Handy–Bessis bounds for the well 0.1x⁶ + 10x⁴ + x² − 10x

A particle on the whole line has H = ½p² + V, with V = 0.1x⁶ + 10x⁴ + x² − 10x and ħ = m = 1. Bound the lowest level, E₀.

Bounds, including derived ones, are rounded outwards (lower ones down, upper ones up). Widths come from the printed numbers.

The lowest state has no node, so μₜ = ∫xᵗψ dx are the moments of a positive measure. For a test function h, (H − E)h = R with
  R = −0.5h″ + (0.1x⁶ + 10x⁴ + x² − 10x − E)h.
At E = E₀, ∫Rψ dx = 0. Taking h = xᵗ gives
  0.1μₜ₊₆ + 10μₜ₊₄ + μₜ₊₂ − 10μₜ₊₁ − Eμₜ − 0.5t(t − 1)μₜ₋₂ = 0
With μ₀ = 1, in terms of E, μ₁, μ₂, μ₃, μ₄ and μ₅,
  μ₆ = 10E + 100μ₁ − 10μ₂ − 100μ₄
  μ₇ = 10Eμ₁ + 100μ₂ − 10μ₃ − 100μ₅
  μ₈ = 10 − 1000E − 10000μ₁ + 1000μ₂ + 10Eμ₂ + 100μ₃ + 9990μ₄
  μ₉ = 30μ₁ − 1000Eμ₁ − 10000μ₂ + 1000μ₃ + 10Eμ₃ + 100μ₄ + 9990μ₅

Their Hankel matrix must be positive. For instance,
  μ₄μ₆ − μ₅² = 10Eμ₄ + 100μ₁μ₄ − 10μ₂μ₄ − 100μ₄² − μ₅² ≥ 0
Where that fails, some h has R > 0, which the integral above forbids at E₀. At E = −3,
  h = x⁴ − 2x³ + 0.8x + 0.8
  h″ = 12x² − 12x
  R = 0.1x¹⁰ − 0.2x⁹ + 10x⁸ − 19.92x⁷ + 1.08x⁶ − 4x⁵ + 31x⁴ − 5.2x³ − 13.2x² + 0.4x + 2.4
R is positive, with minimum 0.13 at x ≈ 0.617. As h > 0 too, the local energy E + R/h exceeds E, and E₀ > −3 (Barta).
At E = 2,
  h = x⁶ − 3x⁵ + 5x³ − 3.3x − 0.3
  h″ = 30x⁴ − 60x³ + 30x
  R = 0.1x¹² − 0.3x¹¹ + 10x¹⁰ − 29.5x⁹ + x⁸ + 36.67x⁷ + 27.97x⁶ − 22x⁵ − 68x⁴ + 16.7x³ + 32.7x² − 5.4x + 0.6
R is positive, with minimum 0.33 at x ≈ 1.06. Here h changes sign at x ≈ −0.0921 and 1.25. Kept only where h < 0, so that hR < 0, the test function is a trial state of energy below E, so E₀ < 2.
The table has the best bounds found as more moments are used, each with an exactly checked h. Diagonalization guides the search for E. The interval's width is relative to the first excitation energy, E₁ − E₀ ≈ 5.66.

moments up to | matrix size | E₀ | width | seconds
x⁶ | 4 | ≥ −4.4 | — | 0.03
x⁸ | 5 | ≥ −4.4 | — | 0.03
x¹⁰ | 6 | ≥ −2.6 | — | 0.03
x¹² | 7 | [−2.1, 0.8] | 0.51 | 0.05
x¹⁴ | 8 | [−1.8, −0.6] | 0.21 | 0.06
x¹⁶ | 9 | [−1.28, −0.77] | 0.090 | 0.07
x²⁰ | 11 | [−1.171, −1.095] | 0.013 | 0.1
x²⁴ | 13 | [−1.151, −1.1397] | 0.0020 | 0.2
x²⁸ | 15 | [−1.1446, −1.14304] | 2.8×10⁻⁴ | 0.2
x³² | 17 | [−1.14355, −1.14335] | 3.5×10⁻⁵ | 0.3
x⁴⁰ | 21 | [−1.1434680, −1.1434649] | 5.5×10⁻⁷ | 0.5

Any positive factor may multiply both the measure and the test function, which changes the recursion. With moments up to x¹⁶, and factors scaled to the diagonalized state's size:

factor | E₀ | width
exp(−0.3x²) | [−1.23, −0.90] | 0.058
exp(−0.8x²) | [−1.23, −1.05] | 0.032
exp(−2x²) | [−1.166, −1.120] | 0.0081
exp(−0.3x⁴) | ≤ 237.6 | —
exp(−0.7x⁴) | ≤ 1.6 | —
exp(−2x⁴) | ≤ −1.03 | —

With the factor exp(−2x²),
  R = −0.5h″ + 4xh′ + (0.1x⁶ + 10x⁴ − 7x² − 10x + 2 − E)h
  0.1μₜ₊₆ + 10μₜ₊₄ − 7μₜ₊₂ − 10μₜ₊₁ + [2(2t + 1) − E]μₜ − 0.5t(t − 1)μₜ₋₂ = 0
At E = −1.2,
  h = x⁸ − x⁷ − 1.3x⁶ − 0.5x⁵ + 0.5x⁴ + 1.2x³ + 1.7x² + 1.25x + 0.54
  h′ = 8x⁷ − 7x⁶ − 7.8x⁵ − 2.5x⁴ + 2x³ + 3.6x² + 3.4x + 1.25
  h″ = 56x⁶ − 42x⁵ − 39x⁴ − 10x³ + 6x² + 7.2x + 3.4
  R = 0.1x¹⁴ − 0.1x¹³ + 9.87x¹² − 10.05x¹¹ − 19.95x¹⁰ − 7.88x⁹ + 59.47x⁸ − 2.575x⁷ − 44.806x⁶ + 8.5x⁵ + 10.6x⁴ − 2.51x³ − 0.24x² + 0.028
R is positive, with minimum 0.013 at x ≈ 0.758. Also h > 0, so E₀ > −1.2.
At E = 0,
  h = x⁴ − 0.7x³ − 0.6x² − 0.7x − 0.2
  h′ = 4x³ − 2.1x² − 1.2x − 0.7
  h″ = 12x² − 4.2x − 1.2
  R = 0.1x¹⁰ − 0.07x⁹ + 9.94x⁸ − 7.07x⁷ − 13.02x⁶ − 12.1x⁵ + 27.2x⁴ + 1.1x³ − 3.6x² − 0.1x + 0.2
R is positive, with minimum 0.053 at x ≈ 0.279. Here h changes sign at x ≈ −0.326 and 1.48, so E₀ < 0.

moments up to | E₀ with this factor | width | seconds
x⁶ | ≥ −6.4 | — | 0.02
x⁸ | [−2.1, 3.5] | 0.99 | 0.03
x¹⁰ | [−1.9, −0.2] | 0.30 | 0.03
x¹² | [−1.51, −0.99] | 0.092 | 0.04
x¹⁴ | [−1.179, −1.01] | 0.030 | 0.06
x¹⁶ | [−1.166, −1.120] | 0.0081 | 0.06
x²⁰ | [−1.1444, −1.1408] | 6.4×10⁻⁴ | 0.09
x²⁴ | [−1.14368, −1.14341] | 4.8×10⁻⁵ | 0.1
x²⁸ | [−1.143476, −1.143456] | 3.5×10⁻⁶ | 0.2
x³² | [−1.14346684, −1.1434654] | 2.5×10⁻⁷ | 0.3

Perturbation theory about the oscillator 8x², whose lowest state is exp(−2x²), multiplies that state by 1 + h₁ + h₂ + …, with
  h₁ = (38400x + 6195x² − 9660x⁴ − 64x⁶)/15360
Its partial sums, of the terms as rounded, compare with the best bounds on E₀ as follows.

order | energy term | sum | (sum − nearer bound)/(E₁ − E₀)
0 and 1 | 1635/1024 ≈ 1.597 | 1.597 | 0.48
2 | ≈ −3.164 | −1.567 | −0.075
3 | ≈ 0.258 | −1.309 | −0.029
4 | ≈ −0.822 | −2.131 | −0.17
5 | ≈ 3.012 | 0.881 | 0.36
6 | ≈ −6.103 | −5.222 | −0.72

Let E* be the lowest level for V = 0.1x⁶ + 5x⁴ + x² − 10x. With test functions exp(−2x²) h,
  R = −0.5h″ + 4xh′ + (0.1x⁶ + 5x⁴ − 7x² − 10x + 2 − E)h
  0.1μₜ₊₆ + 5μₜ₊₄ − 7μₜ₊₂ − 10μₜ₊₁ + [2(2t + 1) − E]μₜ − 0.5t(t − 1)μₜ₋₂ = 0
  μ₆ = −20 + 10E + 100μ₁ + 70μ₂ − 50μ₄
  μ₇ = −60μ₁ + 10Eμ₁ + 100μ₂ + 70μ₃ − 50μ₅
  μ₈ = 1010 − 500E − 5000μ₁ − 3600μ₂ + 10Eμ₂ + 100μ₃ + 2570μ₄
At E = −4,
  h = x² − 0.1x + 0.2
  h′ = 2x − 0.1
  h″ = 2
  R = 0.1x⁸ − 0.01x⁷ + 5.02x⁶ − 0.5x⁵ − 6x⁴ − 9.3x³ + 13.6x² − 3x + 0.2
R is positive, with minimum 0.018 at x ≈ 0.129. Also h > 0, so E* > −4.
At E = −2.3,
  h = x⁶ − 0.7x⁵ − 0.8x⁴ − 0.8x³ − 0.76x² − 0.59x − 0.16
  h′ = 6x⁵ − 3.5x⁴ − 3.2x³ − 2.4x² − 1.52x − 0.59
  h″ = 30x⁴ − 14x³ − 9.6x² − 4.8x − 1.52
  R = 0.1x¹² − 0.07x¹¹ + 4.92x¹⁰ − 3.58x⁹ − 11.076x⁸ − 9.159x⁷ + 37.084x⁶ − 6.36x⁵ − 18.72x⁴ + 5.69x³ + 2.472x² − 0.897x + 0.072
R is positive, with minimum 0.0027 at x ≈ 0.155. Here h changes sign at x ≈ −0.411 and 1.69, so E* < −2.3.
Moments up to x³² put E* in [−2.4444555, −2.44445465], and E* − E₀ in [−1.30099010, −1.30098781].